Local energies of the spin-(½, 3/2) XY chain with a field along z

Each cell n ∈ ℤ has spins aₙ and bₙ of lengths ½ and 3/2 (ħ = 1), and

H = Σₙ [aˣₙbˣₙ + bˣₙaˣₙ₊₁ + 0.75 (aʸₙbʸₙ + bʸₙaʸₙ₊₁) − 0.75 (aᶻₙ + bᶻₙ)].

Bound the ground-state energy per cell, e, by Barta's inequality with Jastrow functions.

Bounds are rounded outwards (lower ones down, upper ones and ⟨H⟩ up), but a fraction's decimal after ≈ is rounded to the nearest. Gaps come from the printed bounds.

Turning every aₙ by π about z leaves no positive off-diagonal element. The ground state is then nonnegative, so for any ψ > 0, e is an average of the local energy Hψ/ψ per cell over configurations, and at least its minimum. For spins of length s and z component m, put ψ = φ Π √binomial(2s, s + m). A step from m to m ± 1 then contributes s ∓ m in place of a square root. A pattern lists the sites in the order a₁, b₁, a₂, … and repeats. Single and double arrows are m = ±½ and ±3/2.

For φ = 1 the local energy is −1.875 on ↑⇑, −3.375 on ↓⇑, −0.375 on ↓↓, 1.125 on ↓⇓, −2.625 on ↑⇑↓⇑ and −2.25 on ↑⇑↓↑, and a search of all patterns finds nothing lower than −3.375.

For φ = Πₙ u^(aᶻₙ) v^(bᶻₙ) w^((bᶻₙ)²), lowering aᶻₙ and lowering bᶻₙ multiplies φ by u⁻¹ v⁻¹ w^(−2bᶻₙ + 1); lowering aᶻₙ and raising bᶻₙ, by u⁻¹ v w^(2bᶻₙ + 1); lowering bᶻₙ and lowering aᶻₙ₊₁, by u⁻¹ v⁻¹ w^(−2bᶻₙ + 1); lowering bᶻₙ and raising aᶻₙ₊₁, by u v⁻¹ w^(−2bᶻₙ + 1) (with the values before the move).

pattern | local energy | at u = 2, v = 5/2, w = 7/6
↑⇑ | −1.5 − 0.375u⁻¹v⁻¹w⁻² | −1.5551
↑↑ | −0.75 − 0.25u⁻¹v⁻¹ − 0.875u⁻¹vw² | −2.2887
↑↓ | −0.125u⁻¹v⁻¹w² − 1.75u⁻¹v | −2.2215
↑⇓ | 0.75 − 2.625u⁻¹vw⁻² | −1.6607
↓⇑ | −0.75 − 2.625uv⁻¹w⁻² | −2.2929
↓↑ | −1.75uv⁻¹ − 0.125uvw² | −2.2507
↓⇑↓↑ | −0.375 − 1.3125uv⁻¹w⁻² − 0.875uv⁻¹ − 0.0625uvw² | −2.2718

Each piece of the local energy depends on at most two consecutive spins, so a configuration is a path through overlapping words, and the lowest is a cycle. The table shows a few, including the lowest from a search of them all, the pattern ↓⇑, so e ≥ −321/140 ≈ −2.2929.

For φ = Πₙ u^(aᶻₙ) v^(bᶻₙ) w^(2 (aᶻₙbᶻₙ + bᶻₙaᶻₙ₊₁)) t^((bᶻₙ)²), lowering aᶻₙ and lowering bᶻₙ multiplies φ by u⁻¹ v⁻¹ w^(−2bᶻₙ₋₁ − 2bᶻₙ − 2aᶻₙ₊₁ + 1) t^(−2bᶻₙ + 1); lowering aᶻₙ and raising bᶻₙ, by u⁻¹ v w^(−2bᶻₙ₋₁ − 2bᶻₙ + 2aᶻₙ₊₁ − 1) t^(2bᶻₙ + 1); lowering bᶻₙ and lowering aᶻₙ₊₁, by u⁻¹ v⁻¹ w^(−2aᶻₙ − 2bᶻₙ − 2bᶻₙ₊₁ + 1) t^(−2bᶻₙ + 1); lowering bᶻₙ and raising aᶻₙ₊₁, by u v⁻¹ w^(−2aᶻₙ + 2bᶻₙ + 2bᶻₙ₊₁ − 1) t^(−2bᶻₙ + 1).

pattern | local energy | at u = 23/13, v = 2, w = 12/13, t = 25/24
↑⇑ | −1.5 − 0.375u⁻¹v⁻¹w⁻⁶t⁻² | −1.6579
↑↑ | −0.75 − 0.25u⁻¹v⁻¹w⁻² − 0.875u⁻¹vw⁻²t² | −2.0925
↑↓ | −0.125u⁻¹v⁻¹w²t² − 1.75u⁻¹vw² | −1.7183
↑⇓ | 0.75 − 2.625u⁻¹vw⁶t⁻² | −0.9418
↓⇑ | −0.75 − 2.625uv⁻¹w⁶t⁻² | −2.0739
↑⇑↓↑ | −0.75 − 0.09375u⁻¹v⁻¹w⁻²t⁻² − 0.0625u⁻¹v⁻¹w⁻² − 0.21875u⁻¹vw⁻⁶t² − 0.65625uv⁻¹w²t⁻² − 0.4375uv⁻¹w² − 0.03125uvw⁶t² | −2.0930
↑↑↓↑ | −0.375 − 0.125u⁻¹v⁻¹ − 0.4375u⁻¹vw⁻⁴t² − 0.875uv⁻¹ − 0.0625uvw⁴t² | −2.09773
↑⇑↓⇑↑↓ | −0.75 − (1/24)u⁻¹v⁻¹w⁻²t² − 0.125u⁻¹v⁻¹t⁻² − (7/12)u⁻¹vw⁻² − 0.875uv⁻¹w⁴t⁻² | −2.0894
↑⇑↓⇑↑↑↓↑ | −0.75 − 0.09375u⁻¹v⁻¹w⁻²t⁻² − 0.0625u⁻¹v⁻¹w⁻² − 0.21875u⁻¹vw⁻⁶t² − 0.4375uv⁻¹ − 0.65625uv⁻¹w⁴t⁻² − 0.03125uvw⁴t² | −2.0957

With words of four spins, the search finds no cycle below the pattern ↑↑↓↑, so e ≥ −2.0978.

A matrix-product state of bond dimension 32 gives e ≤ −1.9921. Each row below optimizes one factor for every product of z components of its type. Distances count places in the order above. The factors printed above were simplified, so a row of the same type can do better. A gap is the distance to −1.9921 as a fraction of |e| ≈ 1.9921.

products | factors | e ≥ | gap | some lowest patterns | ⟨H⟩ in ψ | time
one site, degree ≤ 2 | 3 | −2.288 | 15% | ↑↑, ↑↓, ↓⇑ | −1.810 | 0.01 s
pairs, distance ≤ 1 | 5 | −2.092 | 5.0% | ↑↑, ↓⇑, ↑↑↓↑ | −1.963 | 0.01 s
pairs, distance ≤ 2 | 7 | −2.067 | 3.8% | ↑↑, ↓⇑, ↑⇑↑↓ | −1.970 | 0.03 s
pairs, distance ≤ 3 | 9 | −2.064 | 3.6% | ↑↑, ↓⇓, ↑⇑↑↑↓↑ | −1.973 | 0.09 s
pairs, distance ≤ 4 | 11 | −2.063 | 3.6% | ↑↑, ↓⇓, ↑⇑↓⇑↑↓ | not computed | 1 s
degree ≤ 4, distance ≤ 1 | 10 | −2.087 | 4.8% | ↑↑, ↑⇑↓↓, ↑↓↓⇑ | −1.968 | 0.04 s
degree ≤ 4, distance ≤ 2 | 22 | −2.051 | 3.0% | ↑↑, ↓⇑, ↑⇑↑↓ | −1.9855 | 0.9 s

So local energies and that state give −2.051 ≤ e ≤ −1.9921. The lower bound comes from the optimized factors of the row “degree ≤ 4, distance ≤ 2”, by a separate certificate that is not printed. For comparison, locally translation-invariant density matrices on five spins give e ≥ −2.0015 (0.6 s), a gap of 0.0094, which is 6.3 times narrower than the 0.0589 of local energies. Altogether, with those density matrices, −2.0015 ≤ e ≤ −1.9921.